# A lower bound from separate bonds, with squares for the couplings between them: 6 electrons in 5 orbitals of thioacetaldehyde

Thioacetaldehyde (C₂H₄S, SMILES CC=S, with its heavy atoms numbered from the left). Its heavy atoms lie in the xy plane. Bond lengths in Å: C1–C2 1.48; C2–S 1.61. We keep 6 electrons in 5 atom-centred combinations of RHF/def2-SVP orbitals, and freeze the other 26. They are 1 = sp(C1→C2), 2 = sp(C2→C1), 3 = pz(C2), 4 = pz(S), 5 = p(S). Only the Coulomb integrals (pp|qq) and the larger exchange integrals (pq|pq) are kept, and the mean field of the others is included in h.

H = Σ h_pq E_pq + ½ Σ (pq|rs) (E_pq E_rs − δ_qr E_ps), where E_pq = a†_p↑ a_q↑ + a†_p↓ a_q↓. It is defined by these rounded integrals, in units of 5 millihartree, with h_pq = h_qp and (pq|rs) = (qp|rs) = (rs|pq). Any others are zero.
h11 = −385, h22 = −471, h33 = −435, h44 = −404, h55 = −404, h12 = −93, h15 = −4, h25 = 17, h34 = −24
(11|11) = 160, (11|22) = 103, (11|33) = 75, (11|44) = 42, (11|55) = 41, (22|22) = 166, (22|33) = 122, (22|44) = 55, (22|55) = 54, (33|33) = 122, (33|44) = 58, (33|55) = 55, (44|44) = 96, (44|55) = 84, (55|55) = 95
(23|23) = 13, (45|45) = 5

Proved bounds are rounded outwards, the gaps between them come from the printed numbers, and a number after “at most” is rounded up. Means, estimates and other approximate numbers below are rounded one at a time, so a list of them can miss its exact total in the last digit, and one that shows as zero may just be small. The bounds and gains that are used to compare choices come from unrounded coefficients, so a proof with rounded ones can differ from them. Choices that are combined are tuned again together, so their gains do not simply add.

The aim is to bound the lowest energy E of 6 electrons from below, while solving nothing larger than two orbitals. Write E12 for E_pq with p = 1 and q = 2, n1 = E11, T12 = E12 + E21, d1 = n1 (n1 − 1)/2 for double occupation, and |X|² = X†X.

An exchange integral K = (pq|pq) contributes −½ K n_p n_q − 2K S_p·S_q + K P_pq to H, where S_p is the spin in orbital p and P_pq = (E_pq² + E_qp²)/2 moves a pair. Between fragments, count its first term as part of the Coulomb repulsion.

## Choosing the fragments

Keep together pairs of orbitals that form bonds in the Hartree–Fock state, and give each fragment the number of electrons that it has there, rounded:
A: orbitals 1 and 2, joined by h12 = −93, with two electrons
B: orbitals 3 and 4, joined by h34 = −24, with two electrons
C: orbital 5, with two electrons
Solving each bond in the mean field of the rest gives occupations near m = (1, 1, 0.8, 1.2, 2). The potential that these put on each orbital from the other fragments is (192.4, 266.4, 300.5, 260, 236.8). Measure each fragment's excess of electrons Q, and each bond's dipole D, from them:
QA = n1 + n2 − 2, QB = n3 + n4 − 2, QC = n5 − 2
DA = (n1 − n2)/2, DB = (n3 − n4)/2 + 0.2

Then, with the mean field's double counting as the constant,
H = −742.4 + HA + HB + HC + W − 4 T15 + 17 T25 − 26 S2·S3 + 13 P23 − 10 S4·S5 + 5 P45
HA = −192.6 n1 − 204.6 n2 + 160 d1 + 166 d2 + 103 n1 n2 − 93 T12
HB = −134.5 n3 − 144 n4 + 122 d3 + 96 d4 + 58 n3 n4 − 24 T34
HC = −167.2 n5 + 95 d5
W = 71.875 QA QB + 47.5 QA QC + 46.75 QA DB + 68.25 QB QC − 26.75 QB DA − 13 QC DA − 26.5 QC DB − 27.5 DA DB

## A trial state

Each bond's lowest singlet comes from a 3 × 3 matrix. With the electrons created in the order of their orbitals, up before down, the fragments' states are close to
φA = 41|20⟩ + 50|↑↓⟩ − 50|↓↑⟩ + 44|02⟩, with ⟨HA⟩ ≈ −452.76 and ⟨DA²⟩ ≈ 0.42
φB = 23|20⟩ + 50|↑↓⟩ − 50|↓↑⟩ + 41|02⟩, with ⟨HB⟩ ≈ −251.07 and ⟨DB²⟩ ≈ 0.28
φC = |2⟩, with ⟨HC⟩ ≈ −239.40
From the unrounded means, their product Φ has an energy of about −1685.59. Mixing in a little of what the couplings do to it, in amounts that are tuned numerically with the whole of H, gives
ψ = (1 + 0.08 DA DB + 0.05 E15 − 0.08 E25) Φ
and summing exactly over its determinants shows that E ≤ −1688.53.

## A first bound

Each T lies between −2 and 2, so the hops between fragments contribute at least −42. Each P_pq − 2 S_p·S_q is at least −1, as its two parts act on different occupations, so the exchange contributes at least −18. W has only cross terms, and since 2xy ≥ −x² − y², it becomes a sum of squares once enough of each Q² and D² is added. What is added is subtracted from that fragment's Hamiltonian. The amounts are tuned numerically. A Q² costs nothing so long as the fragment still prefers its own number of electrons, but a D² costs its mean value, so the tuning keeps those small.

Completing squares exactly, with the last Q eliminated, confirms that
W + 107.3 QA² + 44.3 QB² + 52 QC² + 17.7 DA² + 28 DB² ≥ 0.
Subtract from each fragment's Hamiltonian all the terms that were added for it to complete squares, and also μQ, with μ = −14, which changes nothing as the Q add up to zero. Its lowest levels with each number of electrons, rounded down, are then these.

| fragment | 0 | 1 | 2 | 3 | 4 |
| --- | --- | --- | --- | --- | --- |
| A | −457.20 | −417.52 | −460.43 | −417.58 | −457.60 |
| B | −206.32 | −229.69 | −260.29 | −258.08 | −257.32 |
| C | −236.00 | −233.20 | −239.40 | none | none |

Adding the lowest of each gives E ≥ −742.4 − 42 − 18 − 460.43 − 260.29 − 239.4 = −1762.52.

The lower bound is at most 73.99 below the upper bound. Evaluating each nonnegative part in ψ shows where that slack lies.

| part | slack |
| --- | --- |
| the bound on the hops | 36.73 |
| the bound on the exchange | 18.00 |
| the quadratic form | 16.70 |
| fragment A, above its lowest level | 1.10 |
| fragment B, above its lowest level | 1.35 |
| fragment C, above its lowest level | 0.10 |
| rounding of the total and of the rows above | 0.01 |

## What to improve

The couplings lower the energy from Φ to ψ by only about 2.94, as they act at second order, while this bound pays for them at first order. The cure is to use squares whose large part gives zero on Φ.

For the hops, it may help to use each bond's bonding and antibonding orbitals, which are nearly full and nearly empty unless the bond is stretched. Name them after the bond, with a star for antibonding. Before normalizing, simple ones are
A = (1, 1) and A* = (1, −1) on orbitals 1 and 2, with ⟨nA*⟩ ≈ 0.01 in φA
B = (3, 4) and B* = (4, −3) on orbitals 3 and 4, with ⟨nB*⟩ ≈ 0.10 in φB
Between the normalized orbitals, the hops are
(13/√2) T(A, 5) − (21/√2) T(A*, 5)

With the best coefficients, better squares would gain this much (computed, not proved).

| better squares for | gain |
| --- | --- |
| the hops as they stand | 30.43 |
| the hops in terms of bonding and antibonding orbitals | 31.86 |
| the exchange | 14.65 |
| the dipoles | 15.34 |

Combined with the exchange and the dipoles, the two ways of treating the hops would gain about 62.60 and 66.29 in all, when tuned together. Treat the hops in terms of bonding and antibonding orbitals, the exchange and the dipoles.

Besides rounding, two things can make a proof fall short: its tuning leaves safety margins, and it doesn't split a coupling between two fragments if either unrounded part would be under a fifth of it.

## Squares for the hops that Pauli's principle blocks

A hop τ T between two nearly full orbitals p and q can hardly act. Summing over spin, |α a_p† − τ a_q†|²/α = τ T_pq + α (2 − n_p) + (τ²/α)(2 − n_q), in which both new terms nearly vanish on Φ. Between two nearly empty orbitals, use |α a_p + τ a_q|²/α in the same way. With α tuned, and rounding up,
(13/√2) T(A, 5) + 13.2(2 − nA) + 6.41(2 − n5) ≥ 0

## Squares for the charge transfer

Let [Q > 0] and [Q < 0] project on too many and too few electrons in the fragment of orbital p. Removing an electron from p either starts from Q > 0 or ends at Q < 0, so, summing over spin,
|α a_p [Q > 0] + τ a_q|²/α + |α′ a_p† [Q < 0] − τ a_q†|²/α′ = τ T_pq + α n_p [Q > 0] + (τ²/α) n_q + α′ (2 − n_p) [Q < 0] + (τ²/α′)(2 − n_q).
The terms with α and α′ act only on ionized fragments, whose levels have room to come down. A hop's coefficient can be split into a part τ for each of its ends, to use the room in both fragments. With tuned values, and rounding up,
−(21/√2) T(A*, 5) + 75 nA* [QA > 0] + 2.94 n5 + 26.6(2 − nA*) [QA < 0] + 8.29(2 − n5) ≥ 0

## Squares for the exchange

The spin S_p of one orbital in a bond turns the bond's singlet into its triplet. So does the anti-Hermitian spin current S_pq − S_qp, where S_pq = ½ a_p† σ a_q with σ the Pauli matrices. A combination Y of the two annihilates the singlet if, apart from its sign, the current's coefficient is the covalent amplitude divided by the sum of the ionic ones. Rounding that gives
Y2 = S2 + 0.59(S12 − S21)
Y4 = S4 + 0.78(S34 − S43)

The spin of a filled or empty orbital gives zero on Φ as it is, so there Y_p = S_p. For a spin S_r in another fragment, summing over components, |α Y_p + ½ τ S_r|²/α = τ S_p·S_r + α |Y_p|² + (τ²/4α) S_r², and α can grow until an excited level of p's fragment comes down to its ground state. With tuned values, and rounding up,
−26 S2·S3 + 54.6|Y2|² + 3.1 S3² ≥ 0
−10 S4·S5 + 9|Y4|² + 2.78 S5² ≥ 0

Removing a pair from orbital p, with b_p = a_p↓ a_p↑, either starts from Q > 0 in its fragment or ends at Q < −1. With brackets for the projectors on these, and e_p = 1 − n_p + d_p for an empty orbital, the squares |α b_p [Q > 0] + τ b_q|²/α + |α′ b_p† [Q < −1] + τ b_q†|²/α′ give, after rounding up,
13 P23 + 35 d2 [QA > 0] + 4.83 d3 + 110 e2 [QA < −1] + 1.54 e3 ≥ 0
5 P45 + 30 e5 [QC < −1] + 0.84 e4 ≥ 0

## Squares for the dispersion

Give half of each product of two dipoles to each of its bonds. The terms of W with a dipole are then Σ D V, where the fields are
VA = −26.75 QB − 13 QC − 13.75 DB
VB = 46.75 QA − 26.5 QC − 13.75 DA
D doesn't vanish on a bond's state φ, but the anti-Hermitian current E_pq − E_qp excites φ in nearly the same way. So R = D + y (E_pq − E_qp) nearly annihilates it, when y minimizes the length of Rφ:
RA = DA − 0.42(E12 − E21), with ⟨|RA|²⟩ ≈ 0.001 in φA
RB = DB − 0.31(E34 − E43), with ⟨|RB|²⟩ ≈ 0.007 in φB
The current drops out of the cross term of the square w |R + V/2w|² = w |R|² + D V + V²/4w, because it commutes with V. That replaces D V by −V²/4w, a polarization energy, and subtracts w |R|² from the bond's Hamiltonian. So w can grow until that brings one of the bond's other levels down to φ. Tuning all the coefficients together gives w = 57.7 for A and w = 51.2 for B. What is left of W is its terms with two Q, which we call W′.

## The improved bound

Completing squares exactly, with the last Q eliminated, confirms that
W′ − VA²/230.8 − VB²/204.8 + 53.4 QA² + 46.3 QB² + 33.8 QC² + 3.1 DA² + 1.3 DB² ≥ 0.
Subtract from each fragment's Hamiltonian all the terms that were added for it to complete squares, and also μQ, with μ = −24, which changes nothing as the Q add up to zero. Its lowest levels with each number of electrons, rounded down, are then these.

| fragment | 0 | 1 | 2 | 3 | 4 |
| --- | --- | --- | --- | --- | --- |
| A | −451.20 | −453.55 | −454.41 | −453.42 | −407.00 |
| B | −237.68 | −243.82 | −254.53 | −250.14 | −251.13 |
| C | −242.60 | −244.73 | −245.28 | none | none |

Adding the lowest of each gives E ≥ −742.4 − 454.41 − 254.53 − 245.28 = −1696.62.

The lower bound is at most 8.09 below the upper bound. Evaluating each nonnegative part in ψ shows where that slack lies.

| part | slack |
| --- | --- |
| the squares for T(A, 5) | 0.33 |
| the squares for T(A*, 5) | 1.89 |
| the squares for S2·S3 | 1.76 |
| the squares for P23 | 1.02 |
| the squares for S4·S5 | 0.04 |
| the squares for P45 | 0.06 |
| the square with RA | 0.12 |
| the square with RB | 1.06 |
| the quadratic form | 1.25 |
| fragment A, above its lowest level | 0.23 |
| fragment B, above its lowest level | 0.33 |
| fragment C, above its lowest level | 0.01 |
| rounding of the total and of the rows above | −0.01 |

## Result

So −1696.62 ≤ E ≤ −1688.53 is proved for this Hamiltonian. The window is 8.09 wide (about 40 millihartree). Diagonalizing in floating point gives E ≈ −1688.99, which isn't part of the proof.

# The same method for 6 electrons in 5 orbitals of thioacetaldehyde with its C1–C2 bond stretched to 1.70 Å

Thioacetaldehyde (C₂H₄S, SMILES CC=S, with its heavy atoms numbered from the left), with its C1–C2 bond stretched from 1.48 to 1.70 Å. Its heavy atoms lie in the xy plane. Bond lengths in Å: C2–S 1.61. We keep 6 electrons in 5 atom-centred combinations of RHF/def2-SVP orbitals, and freeze the other 26. They are 1 = sp(C1→C2), 2 = sp(C2→C1), 3 = pz(C2), 4 = pz(S), 5 = p(S). Only the Coulomb integrals (pp|qq) and the larger exchange integrals (pq|pq) are kept, and the mean field of the others is included in h.

H = Σ h_pq E_pq + ½ Σ (pq|rs) (E_pq E_rs − δ_qr E_ps), where E_pq = a†_p↑ a_q↑ + a†_p↓ a_q↓. It is defined by these rounded integrals, in units of 5 millihartree, with h_pq = h_qp and (pq|rs) = (qp|rs) = (rs|pq). Any others are zero.
h11 = −359, h22 = −461, h33 = −429, h44 = −402, h55 = −402, h12 = −64, h15 = −4, h25 = 17, h34 = −23
(11|11) = 149, (11|22) = 90, (11|33) = 67, (11|44) = 39, (11|55) = 39, (22|22) = 156, (22|33) = 118, (22|44) = 54, (22|55) = 54, (33|33) = 122, (33|44) = 58, (33|55) = 56, (44|44) = 96, (44|55) = 85, (55|55) = 95
(23|23) = 12, (45|45) = 5

The aim is to bound the lowest energy E of 6 electrons from below, while solving nothing larger than two orbitals.

## Choosing the fragments

Keep together pairs of orbitals that form bonds in the Hartree–Fock state, and give each fragment the number of electrons that it has there, rounded:
A: orbitals 1 and 2, joined by h12 = −64, with two electrons
B: orbitals 3 and 4, joined by h34 = −23, with two electrons
C: orbital 5, with two electrons
Solving each bond in the mean field of the rest gives occupations near m = (0.9, 1.1, 0.9, 1.1, 2). The potential that these put on each orbital from the other fragments is (181.2, 268.2, 295.5, 259.5, 235.65). Measure each fragment's excess of electrons Q, and each bond's dipole D, from them:
QA = n1 + n2 − 2, QB = n3 + n4 − 2, QC = n5 − 2
DA = (n1 − n2)/2 + 0.1, DB = (n3 − n4)/2 + 0.1

Then, with the mean field's double counting as the constant,
H = −740.4 + HA + HB + HC + W − 4 T15 + 17 T25 − 24 S2·S3 + 12 P23 − 10 S4·S5 + 5 P45
HA = −177.8 n1 − 192.8 n2 + 149 d1 + 156 d2 + 90 n1 n2 − 64 T12
HB = −133.5 n3 − 142.5 n4 + 122 d3 + 96 d4 + 58 n3 n4 − 23 T34
HC = −166.35 n5 + 95 d5
W = 68 QA QB + 46.5 QA QC + 43 QA DB + 69.25 QB QC − 30 QB DA − 15 QC DA − 26.5 QC DB − 30 DA DB

## A trial state

Each bond's lowest singlet comes from a 3 × 3 matrix. With the electrons created in the order of their orbitals, up before down, the fragments' states are close to
φA = 36|20⟩ + 50|↑↓⟩ − 50|↓↑⟩ + 42|02⟩, with ⟨HA⟩ ≈ −381.41 and ⟨DA²⟩ ≈ 0.38
φB = 23|20⟩ + 50|↑↓⟩ − 50|↓↑⟩ + 39|02⟩, with ⟨HB⟩ ≈ −246.72 and ⟨DB²⟩ ≈ 0.27
φC = |2⟩, with ⟨HC⟩ ≈ −237.70
From the unrounded means, their product Φ has an energy of about −1606.18. Mixing in a little of what the couplings do to it, in amounts that are tuned numerically with the whole of H, gives
ψ = (1 + 0.1 DA DB + 0.05 E15 − 0.12 E25) Φ
and summing exactly over its determinants shows that E ≤ −1610.02.

## A first bound

Each T lies between −2 and 2, so the hops between fragments contribute at least −42. Each P_pq − 2 S_p·S_q is at least −1, as its two parts act on different occupations, so the exchange contributes at least −17.

Completing squares exactly, with the last Q eliminated, confirms that
W + 87.2 QA² + 47.4 QB² + 49.1 QC² + 21.2 DA² + 30.7 DB² ≥ 0.
Subtract from each fragment's Hamiltonian all the terms that were added for it to complete squares, and also μQ, with μ = −19, which changes nothing as the Q add up to zero. Its lowest levels with each number of electrons, rounded down, are then these.

| fragment | 0 | 1 | 2 | 3 | 4 |
| --- | --- | --- | --- | --- | --- |
| A | −387.02 | −361.24 | −389.97 | −361.14 | −387.22 |
| B | −227.91 | −235.43 | −256.99 | −252.54 | −253.91 |
| C | −234.40 | −234.45 | −237.70 | none | none |

Adding the lowest of each gives E ≥ −740.4 − 42 − 17 − 389.97 − 256.99 − 237.7 = −1684.06.

The lower bound is at most 74.04 below the upper bound.

| part | slack |
| --- | --- |
| the bound on the hops | 35.36 |
| the bound on the exchange | 17.00 |
| the quadratic form | 18.13 |
| fragment A, above its lowest level | 1.49 |
| fragment B, above its lowest level | 1.97 |
| fragment C, above its lowest level | 0.09 |

## What to improve

The couplings lower the energy from Φ to ψ by only about 3.84, as they act at second order, while this bound pays for them at first order.

For the hops, it may help to use each bond's bonding and antibonding orbitals, which are nearly full and nearly empty unless the bond is stretched. Before normalizing, simple ones are
A = (1, 1) and A* = (1, −1) on orbitals 1 and 2, with ⟨nA*⟩ ≈ 0.03 in φA
B = (3, 4) and B* = (4, −3) on orbitals 3 and 4, with ⟨nB*⟩ ≈ 0.12 in φB
Between the normalized orbitals, the hops are
(13/√2) T(A, 5) − (21/√2) T(A*, 5)

With the best coefficients, better squares would gain this much (computed, not proved).

| better squares for | gain |
| --- | --- |
| the hops as they stand | 28.21 |
| the hops in terms of bonding and antibonding orbitals | 29.05 |
| the exchange | 13.16 |
| the dipoles | 16.26 |

Combined with the exchange and the dipoles, the two ways of treating the hops would gain about 57.85 and 61.54 in all, when tuned together. Treat the hops in terms of bonding and antibonding orbitals, the exchange and the dipoles.

## Squares for the hops that Pauli's principle blocks

With α tuned, and rounding up,
(13/√2) T(A, 5) + 11.1(2 − nA) + 7.62(2 − n5) ≥ 0

## Squares for the charge transfer

With tuned values, and rounding up,
−(21/√2) T(A*, 5) + 51.3 nA* [QA > 0] + 4.3 n5 + 22.1(2 − nA*) [QA < 0] + 9.98(2 − n5) ≥ 0

## Squares for the exchange

The spin S_p of one orbital in a bond turns the bond's singlet into its triplet. So does the anti-Hermitian spin current S_pq − S_qp, where S_pq = ½ a_p† σ a_q with σ the Pauli matrices. A combination Y of the two annihilates the singlet if, apart from its sign, the current's coefficient is the covalent amplitude divided by the sum of the ionic ones. Rounding that gives
Y2 = S2 + 0.64(S12 − S21)
Y4 = S4 + 0.81(S34 − S43)

With tuned values, and rounding up,
−24 S2·S3 + 23.9|Y2|² + 6.03 S3² ≥ 0
−10 S4·S5 + 7.58|Y4|² + 3.3 S5² ≥ 0

Removing a pair from orbital p, with b_p = a_p↓ a_p↑, either starts from Q > 0 in its fragment or ends at Q < −1. With brackets for the projectors on these, and e_p = 1 − n_p + d_p for an empty orbital, the squares |α b_p [Q > 0] + τ b_q|²/α + |α′ b_p† [Q < −1] + τ b_q†|²/α′ give
9 P23 + 12.7 d2 [QA > 0] + 6.38 d3 + 75 e2 [QA < −1] + 1.08 e3 ≥ 0
3 P23 + 11 d3 [QB > 0] + 0.82 d2 + 37 e3 [QB < −1] + 0.25 e2 ≥ 0
5 P45 + 29 e5 [QC < −1] + 0.87 e4 ≥ 0

## Squares for the dispersion

The terms of W with a dipole are then Σ D V, where the fields are
VA = −30 QB − 15 QC − 15 DB
VB = 43 QA − 26.5 QC − 15 DA
D doesn't vanish on a bond's state φ, but the anti-Hermitian current E_pq − E_qp excites φ in nearly the same way. So R = D + y (E_pq − E_qp) nearly annihilates it, when y minimizes the length of Rφ:
RA = DA − 0.39(E12 − E21), with ⟨|RA|²⟩ ≈ 0.002 in φA
RB = DB − 0.3(E34 − E43), with ⟨|RB|²⟩ ≈ 0.007 in φB
Tuning all the coefficients together gives w = 46.2 for A and w = 46.9 for B.

## The improved bound

Completing squares exactly, with the last Q eliminated, confirms that
W′ − VA²/184.8 − VB²/187.6 + 49.3 QA² + 42.3 QB² + 34.6 QC² + 4.7 DA² + 2.4 DB² ≥ 0.
Subtract from each fragment's Hamiltonian all the terms that were added for it to complete squares, and also μQ, with μ = −20, which changes nothing as the Q add up to zero. Its lowest levels with each number of electrons, rounded down, are then these.

| fragment | 0 | 1 | 2 | 3 | 4 |
| --- | --- | --- | --- | --- | --- |
| A | −379.36 | −382.66 | −383.95 | −383.20 | −350.03 |
| B | −248.65 | −231.49 | −252.43 | −251.31 | −249.08 |
| C | −242.60 | −245.33 | −246.30 | none | none |

Adding the lowest of each gives E ≥ −740.4 − 383.95 − 252.43 − 246.3 = −1623.08.

The lower bound is at most 13.06 below the upper bound.

| part | slack |
| --- | --- |
| the squares for T(A, 5) | 0.67 |
| the squares for T(A*, 5) | 3.41 |
| the squares for S2·S3 | 3.30 |
| the squares for P23 | 1.15 |
| the squares for S4·S5 | 0.07 |
| the squares for P45 | 0.07 |
| the square with RA | 0.27 |
| the square with RB | 1.16 |
| the quadratic form | 1.92 |
| fragment A, above its lowest level | 0.25 |
| fragment B, above its lowest level | 0.77 |
| fragment C, above its lowest level | 0.03 |
| rounding of the total and of the rows above | −0.01 |

## Result

So −1623.08 ≤ E ≤ −1610.02 is proved for this Hamiltonian. The window is 13.06 wide (about 65 millihartree). Diagonalizing in floating point gives E ≈ −1610.75, which isn't part of the proof.

# The same method for 6 electrons in 5 orbitals of thioacetaldehyde with its C1–C2 bond stretched to 2.00 Å

Thioacetaldehyde (C₂H₄S, SMILES CC=S, with its heavy atoms numbered from the left), with its C1–C2 bond stretched from 1.48 to 2.00 Å. Its heavy atoms lie in the xy plane. Bond lengths in Å: C2–S 1.61. We keep 6 electrons in 5 atom-centred combinations of RHF/def2-SVP orbitals, and freeze the other 26. They are 1 = sp(C1→C2), 2 = sp(C2→C1), 3 = pz(C2), 4 = pz(S), 5 = p(S). Only the Coulomb integrals (pp|qq) and the larger exchange integrals (pq|pq) are kept, and the mean field of the others is included in h. Off-diagonal elements of h that are smaller than 20 millihartree are dropped.

H = Σ h_pq E_pq + ½ Σ (pq|rs) (E_pq E_rs − δ_qr E_ps), where E_pq = a†_p↑ a_q↑ + a†_p↓ a_q↓. It is defined by these rounded integrals, in units of 5 millihartree, with h_pq = h_qp and (pq|rs) = (qp|rs) = (rs|pq). Any others are zero.
h11 = −326, h22 = −443, h33 = −419, h44 = −399, h55 = −399, h12 = −40, h25 = 17, h34 = −23
(11|11) = 135, (11|22) = 76, (11|33) = 58, (11|44) = 36, (11|55) = 36, (22|22) = 143, (22|33) = 114, (22|44) = 54, (22|55) = 53, (33|33) = 122, (33|44) = 58, (33|55) = 56, (44|44) = 97, (44|55) = 85, (55|55) = 95
(23|23) = 11, (45|45) = 5

The aim is to bound the lowest energy E of 6 electrons from below, while solving nothing larger than two orbitals.

## Choosing the fragments

Keep together pairs of orbitals that form bonds in the Hartree–Fock state, and give each fragment the number of electrons that it has there, rounded:
A: orbitals 1 and 2, joined by h12 = −40, with two electrons
B: orbitals 3 and 4, joined by h34 = −23, with two electrons
C: orbital 5, with two electrons
Solving each bond in the mean field of the rest gives occupations near m = (0.9, 1.1, 0.9, 1.1, 2). The potential that these put on each orbital from the other fragments is (163.8, 263.05, 283.55, 256.8, 231.85). Measure each fragment's excess of electrons Q, and each bond's dipole D, from them:
QA = n1 + n2 − 2, QB = n3 + n4 − 2, QC = n5 − 2
DA = (n1 − n2)/2 + 0.1, DB = (n3 − n4)/2 + 0.1

Then, with the mean field's double counting as the constant,
H = −719.075 + HA + HB + HC + W + 17 T25 − 22 S2·S3 + 11 P23 − 10 S4·S5 + 5 P45
HA = −162.2 n1 − 179.95 n2 + 135 d1 + 143 d2 + 76 n1 n2 − 40 T12
HB = −135.45 n3 − 142.2 n4 + 122 d3 + 97 d4 + 58 n3 n4 − 23 T34
HC = −167.15 n5 + 95 d5
W = 64.125 QA QB + 44.5 QA QC + 38.25 QA DB + 69.25 QB QC − 34.25 QB DA − 17 QC DA − 26.5 QC DB − 32.5 DA DB

## A trial state

Each bond's lowest singlet comes from a 3 × 3 matrix. With the electrons created in the order of their orbitals, up before down, the fragments' states are close to
φA = 30|20⟩ + 50|↑↓⟩ − 50|↓↑⟩ + 39|02⟩, with ⟨HA⟩ ≈ −321.13 and ⟨DA²⟩ ≈ 0.32
φB = 23|20⟩ + 50|↑↓⟩ − 50|↓↑⟩ + 38|02⟩, with ⟨HB⟩ ≈ −247.85 and ⟨DB²⟩ ≈ 0.27
φC = |2⟩, with ⟨HC⟩ ≈ −239.30
From the unrounded means, their product Φ has an energy of about −1527.33. Mixing in a little of what the couplings do to it, in amounts that are tuned numerically with the whole of H, gives
ψ = (1 + 0.13 DA DB + 0.04 E15 − 0.15 E25) Φ
and summing exactly over its determinants shows that E ≤ −1530.76.

## A first bound

Each T lies between −2 and 2, so the hops between fragments contribute at least −34. Each P_pq − 2 S_p·S_q is at least −1, as its two parts act on different occupations, so the exchange contributes at least −16.

Completing squares exactly, with the last Q eliminated, confirms that
W + 69 QA² + 50.6 QB² + 45.8 QC² + 26 DA² + 33.2 DB² ≥ 0.
Subtract from each fragment's Hamiltonian all the terms that were added for it to complete squares, and also μQ, with μ = −25, which changes nothing as the Q add up to zero. Its lowest levels with each number of electrons, rounded down, are then these.

| fragment | 0 | 1 | 2 | 3 | 4 |
| --- | --- | --- | --- | --- | --- |
| A | −326.26 | −312.33 | −330.31 | −313.05 | −328.56 |
| B | −252.74 | −246.06 | −258.88 | −251.42 | −257.04 |
| C | −233.20 | −237.95 | −239.30 | none | none |

Adding the lowest of each gives E ≥ −719.075 − 34 − 16 − 330.31 − 258.88 − 239.3 = −1597.565.

The lower bound is at most 66.81 below the upper bound.

| part | slack |
| --- | --- |
| the bound on the hops | 28.27 |
| the bound on the exchange | 16.00 |
| the quadratic form | 18.63 |
| fragment A, above its lowest level | 1.59 |
| fragment B, above its lowest level | 2.26 |
| fragment C, above its lowest level | 0.04 |
| rounding of the total and of the rows above | 0.02 |

## What to improve

The couplings lower the energy from Φ to ψ by only about 3.43, as they act at second order, while this bound pays for them at first order.

For the hops, it may help to use each bond's bonding and antibonding orbitals, which are nearly full and nearly empty unless the bond is stretched. Before normalizing, simple ones are
A = (1, 1) and A* = (1, −1) on orbitals 1 and 2, with ⟨nA*⟩ ≈ 0.07 in φA
B = (3, 4) and B* = (4, −3) on orbitals 3 and 4, with ⟨nB*⟩ ≈ 0.12 in φB
Between the normalized orbitals, the hops are
(17/√2) T(A, 5) − (17/√2) T(A*, 5)

With the best coefficients, better squares would gain this much (computed, not proved).

| better squares for | gain |
| --- | --- |
| the hops as they stand | 22.28 |
| the hops in terms of bonding and antibonding orbitals | 20.59 |
| the exchange | 11.18 |
| the dipoles | 17.98 |

Combined with the exchange and the dipoles, the two ways of treating the hops would gain about 52.20 and 50.12 in all, when tuned together. Treat the hops as they stand, the exchange and the dipoles.

## Squares for the charge transfer

With tuned values, and rounding up,
6 T25 + 17 n2 [QA > 0] + 2.12 n5 + 24(2 − n2) [QA < 0] + 1.5(2 − n5) ≥ 0
11 T25 + 16.7(2 − n5) [QC < 0] + 7.25(2 − n2) ≥ 0

## Squares for the exchange

The spin S_p of one orbital in a bond turns the bond's singlet into its triplet. So does the anti-Hermitian spin current S_pq − S_qp, where S_pq = ½ a_p† σ a_q with σ the Pauli matrices. A combination Y of the two annihilates the singlet if, apart from its sign, the current's coefficient is the covalent amplitude divided by the sum of the ionic ones. Rounding that gives
Y2 = S2 + 0.72(S12 − S21)
Y4 = S4 + 0.82(S34 − S43)

With tuned values, and rounding up,
−22 S2·S3 + 29.6|Y2|² + 4.09 S3² ≥ 0
−10 S4·S5 + 8.28|Y4|² + 3.02 S5² ≥ 0

Removing a pair from orbital p, with b_p = a_p↓ a_p↑, either starts from Q > 0 in its fragment or ends at Q < −1. With brackets for the projectors on these, and e_p = 1 − n_p + d_p for an empty orbital, the squares |α b_p [Q > 0] + τ b_q|²/α + |α′ b_p† [Q < −1] + τ b_q†|²/α′ give
8 P23 + 9.22 d2 [QA > 0] + 6.95 d3 + 58 e2 [QA < −1] + 1.11 e3 ≥ 0
3 P23 + 5.5 d3 [QB > 0] + 1.64 d2 + 39 e3 [QB < −1] + 0.24 e2 ≥ 0
5 P45 + 29 e5 [QC < −1] + 0.87 e4 ≥ 0

## Squares for the dispersion

The terms of W with a dipole are then Σ D V, where the fields are
VA = −34.25 QB − 17 QC − 16.25 DB
VB = 38.25 QA − 26.5 QC − 16.25 DA
D doesn't vanish on a bond's state φ, but the anti-Hermitian current E_pq − E_qp excites φ in nearly the same way. So R = D + y (E_pq − E_qp) nearly annihilates it, when y minimizes the length of Rφ:
RA = DA − 0.34(E12 − E21), with ⟨|RA|²⟩ ≈ 0.001 in φA
RB = DB − 0.3(E34 − E43), with ⟨|RB|²⟩ ≈ 0.006 in φB
Tuning all the coefficients together gives w = 51.2 for A and w = 49.8 for B.

## The improved bound

Completing squares exactly, with the last Q eliminated, confirms that
W′ − VA²/204.8 − VB²/199.2 + 41.7 QA² + 42.6 QB² + 34.1 QC² + 5 DA² + 3.1 DB² ≥ 0.
Subtract from each fragment's Hamiltonian all the terms that were added for it to complete squares, and also μQ, with μ = −19, which changes nothing as the Q add up to zero. Its lowest levels with each number of electrons, rounded down, are then these.

| fragment | 0 | 1 | 2 | 3 | 4 |
| --- | --- | --- | --- | --- | --- |
| A | −326.11 | −328.67 | −330.68 | −329.41 | −276.53 |
| B | −249.91 | −231.45 | −252.67 | −251.93 | −249.68 |
| C | −239.80 | −242.84 | −243.54 | none | none |

Adding the lowest of each gives E ≥ −719.075 − 330.68 − 252.67 − 243.54 = −1545.965.

The lower bound is at most 15.21 below the upper bound.

| part | slack |
| --- | --- |
| the squares for T25 | 6.44 |
| the squares for S2·S3 | 2.33 |
| the squares for P23 | 1.35 |
| the squares for S4·S5 | 0.07 |
| the squares for P45 | 0.07 |
| the square with RA | 0.22 |
| the square with RB | 1.09 |
| the quadratic form | 1.91 |
| fragment A, above its lowest level | 1.00 |
| fragment B, above its lowest level | 0.70 |
| fragment C, above its lowest level | 0.02 |
| rounding of the total and of the rows above | 0.01 |

## Result

So, rounding outwards, −1545.97 ≤ E ≤ −1530.76 is proved for this Hamiltonian. The window is 15.21 wide (about 76 millihartree). Diagonalizing in floating point gives E ≈ −1531.71, which isn't part of the proof.